Replacing the long-range repulsion in an 11-dot piece of the triangular lattice by a short-range lower bound

The dots, with one orbital each, lie on a triangular grid:

           1
 2   3   4   5
   6       7   8   9
            10  11

The 17 nearest-neighbour bonds are 2–3–4–5, 7–8–9, 10–11, 1–4, 1–5, 2–6, 3–6, 4–7, 5–7, 5–8, 7–10, 8–10, 8–11 and 9–11. The Hamiltonian is H = −t Σ hᵢⱼ + U Σ nᵢ↑nᵢ↓ + Σ Vᵢⱼnᵢnⱼ, where hᵢⱼ = Σσ (c†ᵢσ cⱼσ + h.c.) hops along a bond. Here t = 1 and U = 20, so energies are in units of t. The last sum has each pair of dots once. At r spacings apart, Vᵢⱼ is 6/r rounded to 0.01.

E₀ is the lowest energy of this finite extended Hubbard model with three electrons. How much of the repulsion can a short-range model keep, while staying below it as an operator?

Bounds are rounded outwards (lower ones down, upper ones up), and the uniform repulsion W is rounded down. Errors come from the printed numbers.

Up to one-body terms the repulsion is ½Σᵢⱼ Vᵢⱼnᵢnⱼ, with Vᵢᵢ = U. Some of its rows are:
dot 1: 20.00, 2.27, 3.46, 6.00, 6.00, 2.27, 3.46, 3.00, 2.27, 2.27, 2.00
dot 2: 2.27, 20.00, 6.00, 3.00, 2.00, 6.00, 2.27, 1.66, 1.31, 1.73, 1.38
dot 3: 3.46, 6.00, 20.00, 6.00, 3.00, 6.00, 3.46, 2.27, 1.66, 2.27, 1.73
dot 4: 6.00, 3.00, 6.00, 20.00, 6.00, 3.46, 6.00, 3.46, 2.27, 3.00, 2.27
dot 5: 6.00, 2.00, 3.00, 6.00, 20.00, 2.27, 6.00, 6.00, 3.46, 3.46, 3.00
dot 6: 2.27, 6.00, 6.00, 3.46, 2.27, 20.00, 3.00, 2.00, 1.50, 2.27, 1.66

Put xᵢ = nᵢ − ρᵢ, with ρ = (0.31, 0.51, 0.17, 0.21, 0.28, 0.32, 0.16, 0.22, 0.26, 0.17, 0.39) rounded from the density of H's numerical ground state, so that Σxᵢ = 0; all eigenvalues below are on such neutral vectors. If V − W is positive semidefinite on them, dropping ½x·(V − W)x can only lower the energy. This is Onsager's argument, and it leaves the repulsion W and a one-body potential. The simpler model's ground state, tried in the full H, also gives an upper bound. A uniform on-site W can be as large as V's least eigenvalue, 11.760, whose charge pattern is (0.17, −0.13, 0.39, −0.61, 0.11, −0.11, 0.48, −0.31, 0.02, −0.21, 0.20). With W = 11.76, the dropped term's mean in H's numerical ground state is spread over V's eigenvectors as follows.

eigenvalue v | ⟨x²⟩ along it | ½(v − 11.76)⟨x²⟩
11.760 | 0.2173 | 0.000
12.056 | 0.2425 | 0.036
12.860 | 0.2694 | 0.148
13.200 | 0.2527 | 0.182
13.966 | 0.3788 | 0.418
15.035 | 0.2272 | 0.372
15.455 | 0.2338 | 0.432
18.128 | 0.1769 | 0.563
22.770 | 0.0545 | 0.300
28.816 | 0.0258 | 0.220

A small semidefinite program then chooses, for each of three ranges, a W that is positive semidefinite on neutral vectors and makes that mean nearly least, and V − W ⪰ 0 is checked exactly after rounding. The longest-ranged W is not shown. The table has each entry where some W isn't 0.

dot or pair | V | W on-site | W up to one bond
1 | 20.00 | 13.35 | 17.14
2 | 20.00 | 13.77 | 13.64
3 | 20.00 | 12.27 | 10.81
4 | 20.00 | 10.72 | 15.55
5 | 20.00 | 11.97 | 15.85
6 | 20.00 | 14.01 | 13.53
7 | 20.00 | 11.71 | 13.93
8 | 20.00 | 11.79 | 15.49
9 | 20.00 | 13.16 | 16.01
10 | 20.00 | 10.26 | 16.24
11 | 20.00 | 13.19 | 16.76
1–4 | 6.00 | 0 | 2.79
1–5 | 6.00 | 0 | 2.74
2–3 | 6.00 | 0 | −1.55
2–6 | 6.00 | 0 | −0.21
3–4 | 6.00 | 0 | 1.53
3–6 | 6.00 | 0 | −1.47
4–5 | 6.00 | 0 | 2.22
4–7 | 6.00 | 0 | 1.23
5–7 | 6.00 | 0 | 1.70
5–8 | 6.00 | 0 | 1.91
7–8 | 6.00 | 0 | 1.51
7–10 | 6.00 | 0 | 1.96
8–9 | 6.00 | 0 | 2.11
8–10 | 6.00 | 0 | 2.02
8–11 | 6.00 | 0 | 2.33
9–11 | 6.00 | 0 | 2.74
10–11 | 6.00 | 0 | 2.69

Each interacting model's energy is certified by Cholesky factorization in every spin sector, in about 0.03 s. The best determinant found gives 0.250, which is 0.211 above the last row's upper bound. Errors are measured from that bound, as shares of this correlation energy.

W | largest eigenvalue of V − W | dropped term's mean in H's state | Σ⟨nᵢ↑nᵢ↓⟩ in the simpler model | E₀ ≥ | E₀ ≤ | lower bound's error
none (Hartree) | 28.82 | 14.895 | 0.24 | −18.114 | 6.375 | 8603%
uniform on-site | 17.06 | 2.671 | 0.02 | −3.001 | 0.646 | 1441%
on-site | 16.15 | 1.838 | 0.02 | −2.282 | 0.839 | 1100%
up to one bond | 13.77 | 0.422 | 0.01 | −0.437 | 0.152 | 226%
up to two bonds | 1.48 | 0.188 | 0.005 | −0.153 | 0.043 | 91%
all of V | 0.00 | 0.000 | 0.005 | 0.038 | 0.039 | –

Cutting V off in the fluctuations x, while keeping the one-body potential, isn't safe. Taking U alone or U and the bonds' Vᵢⱼ as W leaves least eigenvalues of −8.24 and −9.21 in V − W, and gives energies of about 5.524 and 0.163, both above E₀.